Interstitial ordering on the pyrochlore lattice, with a hard core, V₃ and V₄

The infinite pyrochlore lattice has sites (0,0,0), (1,1,0), (1,0,1), (0,1,1), repeated with periods (2,2,0), (2,0,2) and (0,2,2), with metric R² = x² + y² + z². Each site has an occupation n = 0 or 1, and H = Σ V nᵢnⱼ, counting each pair once, with couplings labelled by symmetry class. No two particles may form a pair of class 1 or 2. The particles model guest atoms in the octahedral sites of a spinel framework, ignoring any lower symmetry of the host.

class | R² | example | pairs per site
1 | 2 | (0,0,0) to (1,1,0) | 3
2 | 6 | (0,0,0) to (2,−1,1) | 6
3 | 8 | (0,0,0) to (−2,2,0), no site at its midpoint | 3
4 | 10 | (0,0,0) to (−3,1,0) | 6

Bound the least energy per site E₀ at each filling θ from 0 to close packing, for (V₃, V₄) = (2, 1) and (20, 7).

With spatial averages θ = ⟨n⟩ and P = ⟨nᵢnⱼ⟩, the energy per site is E = 3V₃P₃ + 6V₄P₄. An inequality that holds in every state of a small cluster can be averaged over all the cluster's symmetry images. That makes it a linear constraint on these moments in any configuration, periodic or not. Below, a, b, c, … are the values on a cluster's sites, in order, and brackets give the classes of their pairs. Coexisting domains of two structures attain the chord between their points (θ, E). Kanamori's method proves a chord to be E₀ by writing E minus the chord as a sum of nonnegative terms.

For (2, 1), E = 6P₃ + 6P₄. A search of periodic cells suggests these structures, with moments (θ, P₃, P₄):
I: the empty lattice; (0, 0, 0); E = 0
II: particles only where 5x − 3y + z ≡ 0 mod 12 (12-site cell); (1/12, 0, 0); E = 0
III: particles only where 5x − 3y + z ≡ 0, 4 mod 12 (12-site cell); (1/6, 1/12, 0); E = 1/2
IV: particles only where x + y − z ≡ 2 mod 4 (4-site cell); (1/4, 1/4, 0); E = 3/2

Chord I–II is exact, as E = 6P₃ + 6P₄ ≥ 0.
On the 12-site cluster a (1,1,0), b (2,2,0), c (1,0,1), d (0,1,1), e (3,2,1), f (2,3,1), g (2,0,2), k (3,1,2), l (0,2,2), m (1,3,2), o (2,1,3), p (1,2,3) [42 pairs excluded; ak, am, bg, bl, ce, cp, df, do, ep, fo, gl, km in class 3; ao, ap, bo, bp, cf, cm, de, dk, el, fg, gm, kl in 4], the integer N = a+b+c+d+e+f+g+k+l+m+o+p has ⟨N⟩ = 12θ and ⟨N²⟩ = 12θ + 24P₃ + 24P₄, so (N−1)(N−2) ≥ 0 gives L₁ = 1 − 12θ + 12P₃ + 12P₄ ≥ 0.
Chord II–III is exact, as E − (6θ − 1/2) = (1/2)L₁ ≥ 0.
On the 8-site cluster a (1,1,0), b (2,2,0), c (1,0,1), d (0,1,1), e (3,2,1), f (2,3,1), g (2,0,2), k (3,1,2) [ab, ac, ad, ae, af, ag, bc, bd, be, bf, bk, cd, cg, ck, dg, ef, eg, ek, fk, gk excluded; ak, bg, ce, df in 3; cf, de, dk, fg in 4], N = a+b+c+d+e+f+g+k has ⟨N⟩ = 8θ and ⟨N²⟩ = 8θ + 8P₃ + 8P₄, so (N−1)(N−2) ≥ 0 gives L₂ = 1 − 8θ + 4P₃ + 4P₄ ≥ 0.
Chord III–IV is exact, as E − (12θ − 3/2) = (3/2)L₂ ≥ 0.
On the tetrahedron a (4,0,0), b (1,1,0), c (2,2,0), d (1,0,1) [bc, bd, cd excluded; ac in 3; ab, ad in 4], N = b+c+d−a has ⟨N⟩ = 2θ and ⟨N²⟩ = 4θ − 2P₃ − 4P₄, so N(N−1) ≥ 0 gives L₃ = θ − P₃ − 2P₄ ≥ 0.
Also 1/4 − θ = (1/4)L₂ + L₃ + P₄, so IV is close-packed.

So at chemical potential μ the ground state has θ = 1/12 for 0 < μ < 6 and θ = 1/6 for 6 < μ < 12. A linear program at fixed θ also bounds E₀, starting from the range that the one-site moment leaves each term alone (Fréchet's inequalities). The table gives its bound at the θ of II, III and IV as larger clusters are admitted, and the worst gap there, relative to |E| = 3/2 of IV.

θ | 1/12 | 1/6 | 1/4 | gap
each term alone (Fréchet) | 0 | 0 | 0 | 100%
plus L on ≤ 4 sites | 0 | 0 | 0 | 100%
plus L on ≤ 8 sites | 0 | 1/2 | 3/2 | 0
plus L on ≤ 12 sites | 0 | 1/2 | 3/2 | 0

For (20, 7), E = 60P₃ + 42P₄. The candidates are:
I: θ = 0, E = 0
II: θ = 1/12, E = 0
V: particles only at (0,0,0), (2,2,0), (−1,3,0), (1,5,0), (0,−1,3), (3,0,3), (−2,1,3), (1,2,3), with periods (4,4,0), (4,−4,0), (2,0,6) (48-site cell); (1/6, 0, 1/12); E = 7/2
IV: θ = 1/4, E = 15

Chord I–II is exact, as E = 60P₃ + 42P₄ ≥ 0.
Chord II–V is exact, as E − (42θ − 7/2) = (7/2)L₁ + 18P₃ ≥ 0.
Chord V–IV is exact, as E − (138θ − 39/2) = (39/2)L₂ + 18L₃ ≥ 0.
So θ = 1/12 for 0 < μ < 42 and θ = 1/6 for 42 < μ < 138. At θ = 1/4 the linear program's bound, with Fréchet's inequalities always kept, drops from 15 to 17/2 without L₂ and 21/2 without L₃. No other single L matters there.

The searches whose results were kept took 0.2 s, with candidate clusters and inequalities already listed.